Delsarte–Yudin and Cohn–Woo three-point bounds for 35 axes on ℝP⁶ with the Riesz repulsion 1/r⁴

N = 35 undirected axes in ℝ⁷ act as classical particles. Two at an angle θ have the distance r = sin θ. The energy E sums 1/r⁴ over all 595 pairs, and E₀ is its minimum.

Bounds are rounded outwards (lower ones down, upper ones up) after allowing for numerical error, which can move even a round value. The percentages that pairs and triples leave or close come from the printed bounds.

With t = cos²θ, a pair has f(t) = 1/(1 − t)². The zonal polynomials of ℝP⁶ are P₁ = (7t − 1)/6, P₂ = (33t² − 18t + 1)/16, P₃ = (143t³ − 143t² + 33t − 1)/32, P₄ = (4199t⁴ − 6188t³ + 2730t² − 364t + 7)/384, … By the addition theorem, each structure factor S_k = 1 + (2/35) Σ_pairs P_k(t) is a sum of squares. For h = Σ c_k P_k,
E = 612.5 c₀ − 17.5 h(1) + Σ_pairs (f − h) + 17.5 Σ_(k≥1) c_k S_k,
so E₀ ≥ 612.5 c₀ − 17.5 h(1) if h ≤ f and c₁, c₂, … ≥ 0.

Where should h touch f? The uniform moments are ⟨t^j⟩ = 1/7, 1/21, 5/231, … If S₁ to S_m vanished, a particle's 34 partners would have Σ t^j = 35⟨t^j⟩ − 1 = 4, 2/3, −8/33, … up to j = m. Rule m, the Gauss or Radau quadrature for these sums, puts w partners at each root t of a polynomial. As f's derivatives are nonnegative, its Hermite interpolant there is an h ≤ f. Each has c_k ≥ 0, and proves E₀ ≥ 17.5 Σ w f. The last column is the rule's own 1 + Σ w P_(m+1)(t), which no real configuration can make negative. All entries are calculated from the unrounded t and w.
m | polynomial | t (w) | f(t) | lower bound | S_(m+1)
1 | 17t − 2 | 2/17 (34) | 1.284 | 764.2 | −0.40
2 | t(6t − 1) | 0 (10), 1/6 (24) | 1.000, 1.440 | 779.79 | 1.6
At m = 3, 33t² + 54t − 7 has a root outside (0, 1). Rule 2 has S₄ = 0.98, S₅ = 0.72, S₆ = 1.3, S₇ = 0.80, S₈ = 1.1, and nothing negative up to k = 14, so by duality those degrees add nothing.

For an explicit h of degree 2, round the nodes to 0, 0.15, 0.15 (doubled where h is tangent). Calculated unrounded and shown to 5 decimals, f's divided differences are
order 0: 1, 1.38408, 1.38408
order 1: 2.56055, 3.25667
order 2: 4.64075
h = 1 + 2.56055t + 4.64075t(t − 0.15)
= 1 + 1.86444t + 4.64075t²
= 1.48734 + 3.76779 P₁ + 2.25006 P₂.
Here f − h = t(t − 0.15)² f⁽³⁾(ξ)/6 ≥ 0, h(1) = 7.50519 and E₀ ≥ 779.6.

Could real particles follow rule 2? Call its shells A, B. The polynomials ℓ_a = Σ ℓ_ak P_k that are 1 on shell a and 0 on the others are 0.1429 − 5.1429 P₁, 0.8571 + 5.1429 P₁. Sums of their products would be uniform averages, so a pair in shell c, at t, would carry 35 Σ ℓ_ak ℓ_bk P_k(t)/n_k − ℓ_a(1)δ_bc − ℓ_b(1)δ_ac triangles with the other sides a and b, where n_k = 1, 27 counts harmonics. The table uses the unrounded t and ℓ.
ab on c | Gram determinant (best signs) | count
AA on A | 1 | 5
AB on A | 0.833 | 4
BB on A | 0.667 | 20
AA on B | 0.833 | 1.667
AB on B | 0.667 | 8.333
BB on B | 0.636 | 14.667
The counts aren't all integers.

For three distinct particles x, y, z let u = x·y, v = x·z, p = y·z − uv and q = (1 − u²)(1 − v²). The zonal polynomials of the azimuths about x become Q₀ = 1, Q₁ = p, Q₂ = (6p² − q)/5, Q₃ = (8p³ − 3pq)/5, Q₄ = (80p⁴ − 48p²q + 3q²)/35, Q₅ = (24p⁵ − 20p³q + 3pq²)/7, … Averaged over triples, for i, j of the parity of k, M_k[i, j] = 33⟨u^i v^j Q_k⟩ + ⟨u^(i+j) (1 − u²)^k⟩ is positive semidefinite, by the same addition theorem, and the Gram determinant requires q ≥ p². A semidefinite program adds this up to total degree D, and interval arithmetic verifies its bound.
D | moments | nearest shells t (w) with w > 0.06, uncertified | lower bound | seconds
8 | 14 | 0 (10), 0.17 (24) | no gain | 0.2
12 | 33 | 0 (10), 0.17 (24) | no gain | 0.4
16 | 63 | 0 (10), 0.17 (24) | no gain | 1.3
20 | 107 | 0 (10), 0.17 (24) | no gain | 2.5

The best of 1000 numerical descents has, numerically, 35 inequivalent sites, with t from 0 to 0.258. Its verified energy gives 779.79 ≤ E₀ ≤ 781.55. Random positions average 1115.6, so the correlation energy (the amount that the upper bound saves) is 334.1. Pairs alone leave 0.53% of the correlation energy. Triples close 0% of that at D = 8, 0% at D = 12, 0% at D = 16 and 0% at D = 20, leaving 0.53%.